Proving Temple's hypothesis for ¹Σ⁺, ³Σ⁺ and ³Π in LiHe₂⁵⁺ (line with spacings R and 2R, R = 1 bohr)

Two electrons move in the continuum around fixed nuclei: He(1), He(2) and Li lie on a line in that order, with spacings R and 2R, where R = 1. In atomic units Ĥ = h₁ + h₂ + 1/r₁₂, with h = −∇²/2 − 2/r_He(1) − 2/r_He(2) − 3/r_Li. Energies omit the nuclear repulsion, 4/1 + 6/2 + 6/3 = 9. The point group is C∞v, of whose rotations about the z axis only multiples of 45° are used to sort the states. In each of the sectors ¹Σ⁺ (totally symmetric), ³Σ⁺ and ³Π (transforming like x), the levels are E₀ ≤ E₁ ≤ …, with each multiplet counted once. How much repulsion must a bound on E₁ keep for Temple's inequality to bound E₀?

Bounds are rounded outwards (lower ones and ρ down, upper ones up). Gaps and widths come from the printed numbers, and the gaps are rounded up.

For a normalized ψ of K symmetrized correlated Gaussians, λ = ⟨Ĥ⟩ is an upper bound and r = (Ĥ − λ)ψ is the residual. If λ < ρ ≤ E₁, then (Ĥ − E₀)(Ĥ − ρ) ≥ 0, which gives Temple's E₀ ≥ λ − ‖r‖²/(ρ − λ). Even with half its kinetic energy, h is certified to stay above −12.9. So with T the electrons' kinetic energy and any s > 0, Ĥ + c ≥ (T + s)/2 for c = 25.8 + s/2. Dividing the product by Ĥ + c discounts the residual's short wavelengths, and gives the weighted bound E₀ ≥ λ − μ(ρ + c)/(ρ − λ) for a certified μ ≥ 2⟨r|(T + s)⁻¹|r⟩. Both norms are rounded up far enough to cover the rounding of λ.

The states of h below −1.58 are counted by the eigenvalues above 1 of its Birman–Schwinger kernel. Expanding that in 1518 Sturmians, with a bound on the rest, shows that eigenvalue number 18 is at most 0.974, so there are only 17: 7×σ + 4×π + δ. Gaussian orbitals |i⟩ approximate those, and 5×σ + 3×π + δ more, marked °, allow for correlation. Bounds on their residuals prove h ≥ Σ eᵢ|i⟩⟨i| − 1.58(1 − P), where P projects on all 30. These are the main ones used below, with their radius about the centre of charge, their mean inverse distance from each kind of centre (which shows where they sit) and their e:

orbital | √⟨r²⟩ | ⟨1/r_He(1)⟩ | ⟨1/r_He(2)⟩ | ⟨1/r_Li⟩ | e
1σ | 1.49 | 0.35 | 0.54 | 2.92 | −6.199
2σ | 1.21 | 1.48 | 1.87 | 0.50 | −5.668
3σ | 1.48 | 1.57 | 1.25 | 0.52 | −3.990
1π | 1.63 | 0.61 | 0.77 | 0.55 | −2.993
4σ | 1.8 | 0.62 | 0.96 | 0.73 | −2.733
2π | 2.0 | 0.54 | 0.58 | 0.69 | −2.486
5σ | 2.5 | 0.35 | 0.43 | 0.79 | −2.351
6σ | 2.3 | 0.67 | 0.55 | 0.56 | −2.105
7σ | 3.0 | 0.59 | 0.51 | 0.37 | −1.820
3π | 2.7 | 0.50 | 0.51 | 0.44 | −1.743
4π | 3.0 | 0.39 | 0.43 | 0.40 | −1.637
5π° | 2.2 | 0.66 | 0.67 | 0.77 | −1.229
11σ° | 2.0 | 1.08 | 1.18 | 0.64 | −0.664

Without repulsion a configuration has its bare energy, the sum of its e. A state with an electron outside P is only known to lie above −6.199 − 1.58 = −7.779, a ceiling on every bound from these orbitals. Bazley's projection restores part of the repulsion: by Cauchy–Schwarz, 1/r₁₂ is at least the operator that is (Q r₁₂ Q)⁻¹ on a set Q of configurations and 0 elsewhere, so that replacement lowers every level. A bound is set either by an eigenvalue of the matrix inside Q or by something left outside. Q starts from the lowest two configurations. Each later step adds the lowest one outside if that holds the bound down, and otherwise the one that gains most at that step. The first few give a certificate: with their bare energies D on a diagonal and a rounded matrix M ≥ Q r₁₂ Q, completing squares in D + M⁻¹ − x leaves as many negative ones as there are eigenvalues below x. That is done with the exact M⁻¹ and shown rounded, without terms under 0.0005, and rounding M and x can leave it a little below the table's row for the same configurations. The conclusions use each table's last row, and not these short certificates. Each table also shows how far below λ the two bounds on E₀ fall with that ρ, rounded up.

¹Σ⁺ has 12·13/2 (σ⊗σ) + 7·8/2 (π⊗π) + 2·3/2 (δ⊗δ) = 109 configurations. With K = 256 (48 s), λ = −11.438329, ‖r‖² = 0.357, s = 5, c = 28.3 and μ = 6.64×10⁻⁶.

added to Q | its bare energy | ρ set by | ρ | ρ − λ | Temple gap | weighted gap
nothing |  | 1σ 2σ | −11.867 | −0.428671 | no bound | no bound
(1σ)² | −6.199 − 6.199 = −12.398 | (2σ)² | −11.336 | 0.102329 | 3.49 | 0.001101
1σ 2σ | −6.199 − 5.668 = −11.867 | (2σ)² | −11.336 | 0.102329 | 3.49 | 0.001101
(2σ)² | −5.668 − 5.668 = −11.336 | Q's matrix | −11.003 | 0.435329 | 0.821 | 0.000264
1σ 3σ | −6.199 − 3.990 = −10.189 | Q's matrix | −10.987 | 0.451329 | 0.791 | 0.000255
1σ 4σ | −6.199 − 2.733 = −8.932 | Q's matrix | −10.974 | 0.464329 | 0.769 | 0.000248
1σ 6σ | −6.199 − 2.105 = −8.304 | Q's matrix | −10.959 | 0.479329 | 0.745 | 0.000241
all 109 |  | Q's matrix | −10.810 | 0.628329 | 0.569 | 0.000185

In this order it takes one configuration to lift ρ above λ. For the first three, with x = −11.004:

rows of M | rows of M⁻¹, to four decimals | diagonal of D + M⁻¹ − x
0.790  −0.289  0.058 | 1.3277  0.1632  −0.0293 | −0.0663
−0.289  2.300  −0.282 | 0.1632  0.4696  0.1163 | −0.3934
0.058  −0.282  1.057 | −0.0293  0.1163  0.9787 | 0.6467

The quadratic form is about 0.647(v₃ − 0.045v₁ + 0.180v₂)² − 0.414(v₂ − 0.407v₁)² + 0.0009v₁². Outside Q nothing is below 1σ 3σ at −10.189, so E₁ ≥ −11.004, against the table's −11.003.

³Σ⁺ has 12·11/2 (σ⊗σ) + 7·6/2 (π⊗π) + 2·1/2 (δ⊗δ) = 88 configurations. With K = 256 (50 s), λ = −11.4173410, ‖r‖² = 0.309, s = 5, c = 28.3 and μ = 3.26×10⁻⁶.

added to Q | its bare energy | ρ set by | ρ | ρ − λ | Temple gap | weighted gap
nothing |  | 1σ 3σ | −10.189 | 1.2283410 | 0.252 | 0.0000481
1σ 2σ | −6.199 − 5.668 = −11.867 | 1σ 3σ | −10.189 | 1.2283410 | 0.252 | 0.0000481
1σ 3σ | −6.199 − 3.990 = −10.189 | Q's matrix | −9.764 | 1.6533410 | 0.187 | 0.0000366
1σ 4σ | −6.199 − 2.733 = −8.932 | Q's matrix | −9.754 | 1.6633410 | 0.186 | 0.0000364
1σ 7σ | −6.199 − 1.820 = −8.019 | Q's matrix | −9.750 | 1.6673410 | 0.186 | 0.0000363
1σ 11σ° | −6.199 − 0.664 = −6.863 | Q's matrix | −9.747 | 1.6703410 | 0.185 | 0.0000363
1σ 5σ | −6.199 − 2.351 = −8.550 | Q's matrix | −9.744 | 1.6733410 | 0.185 | 0.0000362
all 88 |  | Q's matrix | −9.727 | 1.6903410 | 0.183 | 0.0000359

Dropping the repulsion already gives ρ > λ. For the first three, with x = −9.758:

rows of M | rows of M⁻¹, to four decimals | diagonal of D + M⁻¹ − x
2.43  −0.47  0.10 | 0.4272  0.0804  −0.0031 | −1.6818
−0.47  2.48  −0.45 | 0.0804  0.4344  0.0880 | 0.0034
0.10  −0.45  2.13 | −0.0031  0.0880  0.4882 | 1.3142

The quadratic form is about −1.682(v₁ − 0.048v₂ + 0.002v₃)² + 1.314(v₃ + 0.067v₂)² + 0.0014v₂². Outside Q nothing is below 2σ 3σ at −9.658, so E₁ ≥ −9.758, against the table's −9.754.

³Π has 12·7 (σ⊗π) + 7·2 (π⊗δ) = 98 configurations. With K = 256 (77 s), λ = −8.70078, ‖r‖² = 0.305, s = 5, c = 28.3 and μ = 3.26×10⁻⁵. This ψ also reaches ³Φ, which Bazley's bound puts above −7.779.

added to Q | its bare energy | ρ set by | ρ | ρ − λ | Temple gap | weighted gap
nothing |  | 1σ 2π | −8.685 | 0.01578 | 19.4 | 0.04053
1σ 1π | −6.199 − 2.993 = −9.192 | 1σ 2π | −8.685 | 0.01578 | 19.4 | 0.04053
1σ 2π | −6.199 − 2.486 = −8.685 | 2σ 1π | −8.661 | 0.03978 | 7.67 | 0.01610
2σ 1π | −5.668 − 2.993 = −8.661 | Q's matrix | −8.167 | 0.53378 | 0.572 | 0.00123
1σ 5π° | −6.199 − 1.229 = −7.428 | Q's matrix | −8.160 | 0.54078 | 0.565 | 0.00122
2σ 3π | −5.668 − 1.743 = −7.411 | Q's matrix | −8.156 | 0.54478 | 0.560 | 0.00121
1σ 4π | −6.199 − 1.637 = −7.836 | 2σ 2π | −8.154 | 0.54678 | 0.558 | 0.00121
all 98 |  | Q's matrix | −8.125 | 0.57578 | 0.530 | 0.00115

Dropping the repulsion already gives ρ > λ. For the first three, with x = −8.168:

rows of M | rows of M⁻¹, to four decimals | diagonal of D + M⁻¹ − x
2.198  −0.539  0.044 | 0.4854  0.1237  −0.0038 | −0.5386
−0.539  2.111  −0.115 | 0.1237  0.5068  0.0283 | −0.0102
0.044  −0.115  1.867 | −0.0038  0.0283  0.5375 | 0.0445

The quadratic form is about −0.539(v₁ − 0.230v₂ + 0.007v₃)² + 0.0445(v₃ + 0.617v₂)² + 0.0013v₂². Outside Q nothing is below 2σ 2π at −8.154, so E₁ ≥ −8.168, against the table's −8.167.

Below, E₀ is enclosed by λ and the smallest gap. Separate Ritz calculations bound E₁ from above. The width of E₀'s enclosure is given relative to the ionization energy (the ion's ground energy, from a separate trial function, less this level's upper bound: −6.191 + 11.438 = 5.247 for ¹Σ⁺, −6.191 + 11.417 = 5.226 for ³Σ⁺, −6.191 + 8.700 = 2.509 for ³Π).

sector | leading configurations of E₀ → E₁ (uncertified) | E₀ | width | E₁ | E₁ − E₀
¹Σ⁺ | 1σ 2σ (87%) → (1σ)² (85%) | [−11.438514, −11.438329] | 0.0035% | [−10.81, −10.655] | [0.628, 0.784]
³Σ⁺ | 1σ 2σ (over 99%) → 1σ 3σ (98%) | [−11.4173769, −11.4173410] | 0.00069% | [−9.727, −9.710] | [1.690, 1.708]
³Π | 1σ 1π (93%) → 2σ 1π (47%) | [−8.70193, −8.70078] | 0.046% | [−8.125, −8.102] | [0.575, 0.600]

The second Ritz value of ψ's Gaussians, −8.091 in ³Π, is above E₁ and would be a false ρ. The lowest triplet is ³Σ⁺, as the same methods give ³Π ≥ −8.70193 and at least −7.779 in every other sector.